Making a bootstrap see the offset charge of a loop of three Josephson junctions

Superconducting islands 1 and 2 and the ground, 0, are joined by the junctions 1–0 (area 0.5), 1–2 and 2–0. A junction of the default area, 1, has capacitance C and Josephson energy 0.5, in units of e²/2C. H = 4(n − g)ᵀc⁻¹(n − g) + V, where c is the capacitance matrix in units of C, nⱼ = −i ∂/∂φⱼ counts Cooper pairs, with no cut-off, the offset charges are g = (0.5, 0.75), and
  V = −0.25 cos φ₁ − 0.5 cos φ₂ − 0.5 cos(φ₁ − φ₂).
Bound the ground energy E₀.

Bounds, including those on the charging energy, ε and the shift, are rounded outwards (lower ones down, upper ones up). Gaps and percentages come from the printed numbers.

Here c = [1.5, −1; −1, 2], so the charging energy at g = 0 is 4n₁² + 4n₁n₂ + 3n₂². With the offsets it is 4n₁² + 4n₁n₂ + 3n₂² − 7n₁ − 6.5n₂ + 4.1875. With uⱼ = exp(iφⱼ), n − g has the same commutators as n, so squares alone can't prove more than the ground energy at g = 0. But charges are integers, which makes each of these products P nonnegative:
  n₁(n₁ − 1), n₂(n₂ − 1), (n₁ + n₂ − 1)(n₁ + n₂ − 2), (n₁ − n₂)(n₁ − n₂ + 1)

Subtracting
  2.1n₁(n₁ − 1) + 0.6(n₁ + n₂ − 1)(n₁ + n₂ − 2)
leaves the charging energy 1.3n₁² + 2.8n₁n₂ + 2.4n₂² − 3.1n₁ − 4.7n₂ + 2.9875, which is at least 0.62 for all real n. Its offset can only raise the energy, so E₀ ≥ 0.62 + min ε, where ε is the local energy of any exp F under 1.3n₁² + 2.8n₁n₂ + 2.4n₂² + V. Take
  F = 0.22 cos φ₁ + 0.14 cos φ₂ + 0.4 cos(φ₁ − φ₂)
  ∂₁F = −0.22 sin φ₁ − 0.4 sin(φ₁ − φ₂)
  ∂₂F = −0.14 sin φ₂ + 0.4 sin(φ₁ − φ₂)
  ε = −0.12698 − 0.02 cos φ₁ − 0.1552 cos φ₂ + 0.03146 cos 2φ₁ + 0.04312 cos(φ₁ + φ₂) − 0.18312 cos(φ₁ − φ₂) + 0.02352 cos 2φ₂ − 0.0088 cos(2φ₁ − φ₂) + 0.056 cos(φ₁ − 2φ₂) + 0.072 cos(2φ₁ − 2φ₂)
A sum of squares proves ε ≥ −0.38, so E₀ ≥ 0.24. On the charge states (0, 0), (0, 1), (0, 2), (1, 0), (1, 1),
  H = [4.1875, −0.25, 0, −0.125, 0; −0.25, 0.6875, −0.25, −0.25, −0.125; 0, −0.25, 3.1875, 0, −0.25; −0.125, −0.25, 0, 1.1875, −0.25; 0, −0.125, −0.25, −0.25, 1.6875],
and the vector (0.08, 1, 0.11, 0.46, 0.22) gives E₀ ≤ 0.496.

Level L imposes ⟨O†O⟩ ≥ 0 on products of up to L of V's exponentials, or up to L − 1 and one charge, and ⟨O†PO⟩ ≥ 0 on products of up to L − 1. The duals are checked exactly. The gap is the distance to the best upper bound, relative to the shift E₀(g) − E₀(0) ≈ 0.576.

L | free moments | lower bound without P | with P | gap | seconds
1 | 20 | −0.20 | 0.25 | 0.39 | 0.02
2 | 98 | −0.0995 | 0.4727 | 0.0073 | 0.3
3 | 248 | −0.098656 | 0.476863 | 4.3×10⁻⁵ | 8

A trial state with all |nⱼ| ≤ 15 gives E₀ ≤ 0.476888. At g = 0, the last bound without P and a similar trial state put E₀(0) in [−0.098656, −0.098651], so the shift lies in [0.575514, 0.575544]. At level 2 the heaviest term with P is about 1.8 O†PO, with P = n₁(n₁ − 1) and O ≈ 1 + 0.1u₂ − 0.1u₂⁻¹ − 0.1u₁⁻¹u₂, rounded to tenths and without any smaller terms.

kept at level 2 (selected cases) | lower bound | part of the full gain
no P | −0.0995 | 0%
only ⟨P⟩ ≥ 0 | 0.3753 | 83.0%
only single islands' P | 0.3754 | 83.0%
only P = n₁(n₁ − 1) | 0.3712 | 82.3%
only P = n₂(n₂ − 1) | 0.0128 | 19.6%
only P = (n₁ + n₂ − 1)(n₁ + n₂ − 2) | 0.0532 | 26.7%
everything | 0.4727 | 100%

The last optimum without P has ⟨n⟩ = g, and its least ⟨P⟩ is ⟨n₁(n₁ − 1)⟩ = −0.23, which no integer charge allows.

As the first offset varies, with the products P shifted to follow it:

g₁ | E₀, from level 2 and a trial state
0 | [0.0694, 0.0713]
0.2 | [0.0333, 0.0352]
0.4 | [0.2771, 0.2798]
0.6 | [0.6199, 0.6263]
0.8 | [0.3729, 0.3761]